Degenerate orbitals and ferromagnetism on a graph of ten sites and 16 bonds

N electrons have the one-particle Hamiltonian T for each spin, and a repulsion U > 0 on every site. Find the lowest eigenvalue E₀ and all ground states for
  (a) T = (c₁†c₂ + 2c₁†c₃ + 2c₂†c₄ + 2c₂†c₅ + 2c₃†c₆ + 2c₃†c₇ + c₄†c₅ + 2c₄†c₆ + c₄†c₈ + 4c₅†c₇ + 2c₅†c₉ + c₆†c₇ + 2c₆†c₈ + 2c₇†c₉ + c₈†c₁₀ + 2c₉†c₁₀ + h.c.) − 3c₁†c₁ + 3c₃†c₃ − 3c₄†c₄ − 3c₈†c₈ − 3c₉†c₉; N = 2
  (b) T = (−c₁†c₂ + 2c₁†c₃ + 2c₂†c₄ + c₂†c₅ + c₃†c₆ + c₃†c₇ + 2c₄†c₅ + c₄†c₆ + c₄†c₈ − 2c₅†c₇ + 4c₅†c₉ + c₆†c₇ + c₆†c₈ − 2c₇†c₉ + c₈†c₁₀ − c₉†c₁₀ + h.c.) + 3c₃†c₃ + 3c₄†c₄ + 3c₅†c₅ + 3c₉†c₉; N = 2
  (c) T = (c₁†c₂ + c₁†c₃ + c₂†c₄ + c₂†c₅ + c₃†c₆ + c₃†c₇ + c₄†c₅ + c₄†c₆ + c₄†c₈ + c₅†c₇ − c₅†c₉ + c₆†c₇ + c₆†c₈ − c₇†c₉ + c₈†c₁₀ − c₉†c₁₀ + h.c.); N = 2
  (d) T = (−c₁†c₂ + c₁†c₃ + 2c₂†c₄ − c₂†c₅ + c₃†c₆ − c₃†c₇ − 2c₄†c₅ + 2c₄†c₆ + 2c₄†c₈ − c₅†c₇ + c₅†c₉ − c₆†c₇ + c₆†c₈ − c₇†c₉ + c₈†c₁₀ − c₉†c₁₀ + h.c.) + 6c₄†c₄; N = 2

(a) With b = c₁ + c₂, c₁ + 2c₃, 2c₂ + c₄ + c₅, 2c₃ + c₆ + c₇, c₄ + 2c₆ + c₈, 2c₅ + 2c₇ + c₉, c₈ + c₁₀, c₉ + 2c₁₀, Σ b†b has T's hoppings and the diagonal (2, 5, 8, 2, 5, 5, 5, 2, 2, 5). So T = Σ b†b − 5Σ c†c, and as the squares and the repulsion are nonnegative, E₀ ≥ −5N = −10. Equality requires that no site is doubly occupied, and that all electrons are in orbitals that every b annihilates. These are spanned by
  φ₁ = (2, −2, −1, 12, −8, −6, 8, 0, 0, 0)
  φ₂ = (2, −2, −1, 0, 4, 2, 0, −4, −8, 4)
Filling each with spin up reaches the bound. Sites 7 and 10 belong to one orbital each, so in a ground state each orbital has just one electron. Where two orbitals overlap, avoiding double occupancy then makes their spins symmetric (Mielke and Tasaki). Some of the overlaps link φ₁ and φ₂ at site 1, so the ground states are one multiplet of spin 1, at E₀ = −10.

(b) With b = c₁ − c₂, c₁ + 2c₃, c₂ + 2c₄ + c₅, c₃ + c₆ + c₇, c₄ + c₆ + c₈, 2c₅ − c₇ + 2c₉, c₈ + c₁₀, c₉ − c₁₀, Σ b†b has T's hoppings and the diagonal (2, 2, 5, 5, 5, 2, 2, 2, 5, 2). So T = Σ b†b − 2Σ c†c, and E₀ ≥ −2N = −4. The null orbitals are
  φ₁ = (2, 2, −1, −1, 0, 1, 0, 0, 0, 0)
  φ₂ = (−4, −4, 2, 5, −6, 0, −2, −5, 5, 5)
Sites 6 and 10 belong to one orbital each. Some of the overlaps link φ₁ and φ₂ at site 1, so the ground states are one multiplet of spin 1, at E₀ = −4.

(c) With b = c₁ + c₂, c₁ + c₃, c₂ + c₄ + c₅, c₃ + c₆ + c₇, c₄ + c₆ + c₈, c₅ + c₇ − c₉, c₈ + c₁₀, c₉ − c₁₀, Σ b†b has T's hoppings and the diagonal (2, 2, 2, 2, 2, 2, 2, 2, 2, 2). So T = Σ b†b − 2Σ c†c, and E₀ ≥ −2N = −4. The null orbitals are
  φ₁ = (0, 0, 0, 1, −1, −1, 1, 0, 0, 0)
  φ₂ = (1, −1, −1, 0, 1, 1, 0, −1, 1, 1)
Sites 7 and 10 belong to one orbital each. Some of the overlaps link φ₁ and φ₂ at site 5, so the ground states are one multiplet of spin 1, at E₀ = −4.

(d) With b = c₁ − c₂, c₁ + c₃, c₂ + 2c₄ − c₅, c₃ + c₆ − c₇, 2c₄ + c₆ + c₈, c₅ − c₇ + c₉, c₈ + c₁₀, c₉ − c₁₀, Σ b†b has T's hoppings and the diagonal (2, 2, 2, 8, 2, 2, 2, 2, 2, 2). So T = Σ b†b − 2Σ c†c, and E₀ ≥ −2N = −4. The null orbitals are
  φ₁ = (2, 2, −2, −1, 0, 2, 0, 0, 0, 0)
  φ₂ = (−2, −2, 2, 1, 0, 0, 2, −2, 2, 2)
Sites 6 and 10 belong to one orbital each. Some of the overlaps link φ₁ and φ₂ at site 1, so the ground states are one multiplet of spin 1, at E₀ = −4.